Moments of a positive wave function for a sextic potential on the half-line

(a) A particle on the half-line x > 0, with ψ(0) = 0, has H = −d²/dx² + V with V = x⁶/4 + x⁴ + x² (ħ²/2m = 1). E₀ is its lowest energy. Enclose E₀ by the method of Handy and Bessis, with no trial state.
(b) As in (a), with V = x⁶ + 2x⁴ + x².

Bounds are rounded outwards (lower ones down, upper ones up). Gaps and percentages come from the rounded numbers as printed.

(a) Writing ψ = xf(x) makes f a radial function in 3 dimensions, with ∇²f = f″ + 2f′/x and weight x².

The lowest eigenfunction f is positive, so μₙ = (x²ⁿ e^(−x⁴/8 − x²/2), f) are moments of a positive measure; set μ₀ = 1. Moving H onto the test function gives Eμₙ = (H(x²ⁿ e^(−x⁴/8 − x²/2)), f), which fixes each next moment.

Eμ₀ = 3μ₀ + 5μ₁/2 gives μ₁ = (2E − 6)/5. Now μ₁ ≥ 0, that is E ≥ 3.

Eμ₁ = −6μ₀ + 7μ₁ + 9μ₂/2 gives μ₂ = (4E² − 40E + 144)/45. By Cauchy–Schwarz, μ₀μ₂ − μ₁² ≥ 0, that is −4E² + 4E + 99 ≥ 0. Its real zeros are near −4.50 and 5.5000. It is negative for E ≥ 5.51, so E₀ < 5.51.

Eμ₂ = −20μ₁ + 11μ₂ + 13μ₃/2 gives μ₃ = (8E³ − 168E² + 1888E − 5328)/585. By Cauchy–Schwarz, μ₁μ₃ − μ₂² ≥ 0, that is −4E⁴ + 44E³ + 455E² − 3006E + 1134 ≥ 0. Its real zeros are near −9.53, 0.403, 4.8260 and 15.3. It is negative on [3, 4.82], so E₀ > 4.82.

Eμ₃ = −42μ₂ + 15μ₃ + 17μ₄/2 gives μ₄ = (16E⁴ − 576E³ + 13184E² − 110976E + 317088)/9945. By Cauchy–Schwarz, μ₂μ₄ − μ₃² ≥ 0, that is −4E⁶ + 116E⁵ + 339E⁴ − 22988E³ + 122590E² − 478404E + 1734372 ≥ 0. Its real zeros are near −14.9, 5.08660, 13.4 and 24.8. It is negative on [5.087, 5.51], so E₀ < 5.087.

So 4.820 ≤ E₀ ≤ 5.087, a gap of 5.3% of the zero-point energy. Numerically (uncertified) E₀ ≈ 4.9990. On the same scale the lower bounds 3.000 and 4.820 miss it by 40% and 3.6%, and the upper bounds 5.510 and 5.087 by 10% and 1.8%.

(b) The lowest eigenfunction f is positive, so μₙ = (x²ⁿ e^(−x⁴/4 − x²/2), f) are moments of a positive measure; set μ₀ = 1. Moving H onto the test function gives Eμₙ = (H(x²ⁿ e^(−x⁴/4 − x²/2)), f), which fixes each next moment.

Eμ₀ = 3μ₀ + 5μ₁ gives μ₁ = (E − 3)/5. Now μ₁ ≥ 0, that is E ≥ 3.

Eμ₁ = −6μ₀ + 7μ₁ + 9μ₂ gives μ₂ = (E² − 10E + 51)/45. By Cauchy–Schwarz, μ₀μ₂ − μ₁² ≥ 0, that is −2E² + 2E + 87 ≥ 0. Its real zeros are near −6.11 and 7.1144. It is negative for E ≥ 7.12, so E₀ < 7.12.

Eμ₂ = −20μ₁ + 11μ₂ + 13μ₃ gives μ₃ = (E³ − 21E² + 341E − 1101)/585. By Cauchy–Schwarz, μ₁μ₃ − μ₂² ≥ 0, that is −2E⁴ + 22E³ + 505E² − 2928E − 2043 ≥ 0. Its real zeros are near −14.0, −0.631, 5.8022 and 19.9. It is negative on [3, 5.8], so E₀ > 5.8.

Eμ₃ = −42μ₂ + 15μ₃ + 17μ₄ gives μ₄ = (E⁴ − 36E³ + 1202E² − 11676E + 44361)/9945. By Cauchy–Schwarz, μ₂μ₄ − μ₃² ≥ 0, that is −2E⁶ + 58E⁵ + 939E⁴ − 25504E³ + 64304E² − 371562E + 4401963 ≥ 0. Its real zeros are near −22.2, 6.4245, 16.2 and 32.1. It is negative on [6.43, 7.12], so E₀ < 6.43.

So 5.80 ≤ E₀ ≤ 6.43, a gap of 10% of the zero-point energy. Numerically (uncertified) E₀ ≈ 6.177. On the same scale the lower bounds 3.00 and 5.80 miss it by 51% and 6.1%, and the upper bounds 7.12 and 6.43 by 15% and 4.1%.